Magnetization steps of spins 1/2 on a polyhedron of 5 quadrilaterals and 6 pentagons

All 16 sites have spin s = 1/2. H = Σ J Sᵢ·Sⱼ over 25 bonds:
J = 1 on the path 1–2–…–16, 1–7, 1–13, 2–6, 3–14, 4–16, 5–8, 7–10, 7–12, 9–16, 11–15
Bound the lowest energy E(S) of each total spin. With M the total Sᶻ, which M are provably the ground state's in H − hM?

Bounds on E(S) are rounded outwards (lower ones down, upper ones up), and the largest ε is rounded up. Gaps, steps and percentages come from the printed numbers.

The polarized state has E(8) = 25×0.25 = 6.25. A magnon Σ uᵢS⁻ᵢ lowers this by ε if εuᵢ = Σⱼ J sⱼ(uᵢ − uⱼ). Here Σⱼ J sⱼ is 1.5 on {1…6,8…16} and 2.5 on {7}, which leads to ε(ε − 2)(ε² − 4ε + 2)(ε⁶ − (19/2)ε⁵ + 36ε⁴ − (277/4)ε³ + (1133/16)ε² − (1155/32)ε + 449/64)² = 0. The largest ε is the top root of ε² − 4ε + 2, just under 3.4143. Magnons are bosons whose hard cores and SᶻSᶻ repulsion (J > 0) only raise the energy, so E(8 − k) ≥ 6.25 − 3.4143k, and ε is the saturation field.

For S = 3, split H − (34/15)M into solvable pieces, whose minima add up to a lower bound. S(A) sums the spins on the sites A, and a ⊗ b → c gives the sizes of two spins and of their sum. M′ is a piece's own M:
  (7/25) S₁·S₂ − (7/25)M′ is least at 1/2 ⊗ 1/2 → 0: (7/25)×(−3/4) − (7/25)×0 = −21/100; likewise S₁·S₁₃, S₂·S₆, S₅·S₆, S₅·S₈, S₈·S₉, S₉·S₁₀, S₁₀·S₁₁, S₁₁·S₁₂ and S₁₂·S₁₃
  (64/75) S₂·S₃ − (64/75)M′ is least at 1/2 ⊗ 1/2 → 0: (64/75)×(−3/4) − (64/75)×0 = −16/25; likewise S₄·S₅, S₉·S₁₆, S₁₁·S₁₅ and S₁₃·S₁₄
  (53/75) S₃·S₄ − (53/75)M′ is least at 1/2 ⊗ 1/2 → 0: (53/75)×(−3/4) − (53/75)×0 = −53/100; likewise S₃·S₁₄, S₄·S₁₆, S₁₄·S₁₅ and S₁₅·S₁₆
  (4/15) S₂·S(1,6) − (2/5)M′ is least at 1/2 ⊗ 1 → 1/2: (4/15)×(−1) − (2/5)×(1/2) = −7/15; likewise S₅·S(6,8), S₉·S(8,10), S₁₁·S(10,12) and S₁₃·S(1,12)
  (11/75) S₃·S(2,4,14) is least at 1/2 ⊗ 3/2 → 1: (11/75)×(−5/4) = −11/60; likewise S₄·S(3,5,16), S₁₄·S(3,13,15), S₁₅·S(11,14,16) and S₁₆·S(4,9,15)
  (7/75) S₇·S(1,6,8,10,12) is least at 1/2 ⊗ 5/2 → 2: (7/75)×(−7/4) = −49/300
  (34/75) S(1,6)·S(2,7) − (34/75)M′ is least at 1 ⊗ 1 → 0: (34/75)×(−2) − (34/75)×0 = −68/75; likewise S(1,12)·S(7,13), S(5,7)·S(6,8), S(7,9)·S(8,10) and S(7,11)·S(10,12)
Bonds in several pieces get their full J: 34/75 + 7/25 + 4/15 = 1 on 1–2; 2×34/75 + 7/75 = 1 on 1–7; 64/75 + 11/75 = 1 on 2–3; 53/75 + 2×11/75 = 1 on 3–4 (and bonds equivalent by symmetry). The pieces' fields total 2×34/75 + 2×2/5 + 2×7/25 = 34/15 on 1, 6, 8, 10, 12; 64/75 + 34/75 + 2/5 + 2×7/25 = 34/15 on 2, 5, 9, 11, 13; 64/75 + 2×53/75 = 34/15 on 3, 4, 14, 15, 16; 5×34/75 = 34/15 on 7. The sum is −10×21/100 − 5×16/25 − 5×53/100 − 5×7/15 − 5×11/60 − 49/300 − 5×68/75 = −4769/300, so at M = S, E(S) ≥ −4769/300 + (34/15)S.

A moment bound minimizes ⟨H⟩ requiring only ⟨O†O⟩ ≥ 0 for spin polynomials O of a given degree (at degree 3, scalars and vectors on connected sites), and that S² acts as S(S+1) in the moments used. From degree 2 it also uses two facts about a sector's lowest state: ⟨[H, Sᵢ·Sⱼ×Sₖ]⟩ = 0, and ⟨[O, [H, O]]⟩ ≥ 0 for O = Σ c Sᵢ·Sⱼ. At S = 3 the sizes are 18 (<0.1 s), 606 (1 s) and 1854 (6 s) moments. Certified bounds on E(S), with the pieces retuned for each S:
S | multiplets | magnons ≥ | pieces ≥ | degree 1 ≥ | degree 2 ≥ | degree 3 ≥ | trial ≤
7 | 15 | 2.835 | 2.731 | −6.024 | 2.835 | 2.835 | 2.836
6 | 104 | −0.579 | −0.550 | −8.445 | 0.086 | 0.253 | 0.324
5 | 440 | −3.993 | −3.550 | −10.515 | −2.449 | −2.229 | −2.021
4 | 1260 | −7.408 | −6.550 | −12.236 | −4.670 | −4.448 | −4.052
3 | 2548 | −10.822 | −9.097 | −13.611 | −6.443 | −6.257 | −5.763
2 | 3640 | −14.236 | −10.250 | −14.641 | −7.686 | −7.519 | −7.141
1 | 3432 | −17.651 | −10.250 | −15.328 | −8.407 | −8.223 | −7.994
0 | 1430 | −21.065 | −10.250 | −15.506 | −8.645 | −8.479 | −8.391

Relative to the spectrum's width, about 6.25 + 8.391 = 14.641, the worst gaps to the trial energies are 87% for magnons (at S = 0), 23% for pieces (at S = 3), 61% for degree 1 (at S = 7), 4.6% for degree 2 (at S = 3) and 3.4% for degree 3 (at S = 3).

M = S is lowest wherever its trial energy − hS is below the lower bound − hS′ of every other spin S′. That proves these steps below saturation:
  M = 0 between h = 0 and −8.223 + 8.391 = 0.168
  M = 7 between h = 2.836 − 0.253 = 2.583 and 6.25 − 2.836 = 3.414
The widest of these, at 7/8 of the full M, spans 24% of the saturation field. The table leaves M = 1, 2, 3, 4, 5 and 6 undecided.